Is HBS linear or bent?

Let ρ be the departure of the H–B–S angle of HBS from 180°, in radians, and model the bend as motion in a whole plane with radius ρ. In cm⁻¹,

H = −15.8∇² + V, V = 8304ρ² − 765ρ⁴ + 636ρ⁶.

V (with its sixth-order term set by hand, so that it rises far out) was fitted to CCSD(T)/def2-TZVPP energies along a relaxed scan to ρ = 0.8 (rms error 4 cm⁻¹), and K = 15.8 comes from the mass-weighted length of that path's inner part; the rounded numbers define H. Its levels E(n, ℓ) have n radial nodes and angular momentum ℓ. Bound γ = 1 − 4[E(0,1) − E(0,0)]/[E(1,0) − E(0,0)], which is −1 for a harmonic linear molecule and +1 for a rigidly bent one. All claims are about this model, not about experiment.

Bounds, including derived ones, are rounded outwards (lower ones down, upper ones up). Slacks come from the printed numbers.

V is lowest at 180°, with harmonic quantum 2√(15.8·8304) = 724.4. Put t = ρ². The uncertainty relation in sector ℓ is ⟨−∇²⟩⟨t⟩ ≥ (ℓ + 1)², so a line under V(t) gives a bound. V exceeds its tangent at t = b by (−765 + 1272b + 636t)(t − b)², which is nonnegative only for b ≥ 0.601. For ℓ = 0, b = 0.602 gives −0.27 + 2√(15.8·8074.4068), so E(0,0) ≥ 714.0. For ℓ = 1, b = 0.602 gives −0.27 + 4√(15.8·8074.4068), so E(0,1) ≥ 1428. For ℓ = 2, b = 0.61 gives −4.06 + 6√(15.8·8080.6668), so E(0,2) ≥ 2139.

From above, the radial function ρ^p exp(−kt) has ⟨tʲ⟩ = (p + 1)…(p + j)/(2k)ʲ and kinetic energy 2Kk(1 + ℓ²/p), or 2Kk at ℓ = 0. For ℓ = 0, p = 0 and k = 11.4 give kinetic energy 360.24000 and ⟨V⟩ = 364.21053 − 2.94321 + 0.32196, so E(0,0) ≤ 721.8293. For ℓ = 1, p = 1 and k = 11.4 give kinetic energy 720.4800 and ⟨V⟩ = 728.4211 − 8.8296 + 1.2878, so E(0,1) ≤ 1441.360. For ℓ = 2, p = 2 and k = 11.3 give kinetic energy 1071.2400 and ⟨V⟩ = 1102.3009 − 17.9732 + 3.3058, so E(0,2) ≤ 2158.874.

Barta's bound, the least local energy Hψ/ψ of a nodeless radial function, can follow the shape of V. The function exp(−10.4988t)(1 + 0.512t)^(−1.8) has local energy

(721.769 + 740.555t + 152.658t² + 203.334t³ + 450.724t⁴ + 166.724t⁵)/(1 + 0.512t)²,

which dips to 721.7693 at t = 0 and 721.7732 at t = 0.071. The table gives its minimum, checked by Sturm's theorem, and each bound's slack, which is its distance to the opposite bound in the last row of the final table, relative to the zero-point energy 721.8.

ℓ | Barta's function | bound | slack | slack of the tangent | slack from above
0 | exp(−10.4988t)(1 + 0.512t)^(−1.8) | 721.769 | 0.0081% | 1.1% | 0.00029%
1 | ρ exp(−10.526t)(1 + 0.515t)^(−1.7) | 1441.14 | 0.028% | 1.8% | 0.0022%
2 | ρ² exp(−10.6753t)(1 + 0.591t)^(−1.2) | 2158.49 | 0.052% | 2.8% | 0.0015%

E(1,0) has a node, so Barta's bound does not reach it. Write V = −4.063332 + 8080.6668ρ² + (10.92 + 636ρ²)(ρ² − 0.61)², and replace the square of R = ρ² − 0.61 by RPR ≤ R², where P projects on N states of the oscillator in front (and likewise for ρR, with ρ times those states), as Bazley and Fox do. That lowers every level and leaves a finite matrix. With Ritz values from above, in N + 2 states:

N | E(0,0) | E(0,1) | E(0,2) | E(1,0) | γ | time
1 | [721.68, 721.83] | [1440.95, 1441.35] | [2158.12, 2158.87] | [2145, 2157] | [−1.023, −1.004] | 10 ms
2 | [721.82722, 721.82725] | [1441.3441, 1441.3443] | [2158.8635, 2158.8636] | [2156.11, 2156.88] | [−1.0067, −1.0055] | 10 ms
3 | [721.82724, 721.82725] | [1441.3442, 1441.3443] | [2158.8635, 2158.8636] | [2156.8741, 2156.8742] | [−1.00556, −1.00555] | 10 ms

So in this model HBS is close to the linear limit. E(1,0) − E(0,2), which is zero for an oscillator, lies in [−1.9895, −1.9893].

Gaps and ratios use the printed bounds unless stated. Intermediate decimals and uncertified values are each rounded from full precision. The verdict uses the row N = 3.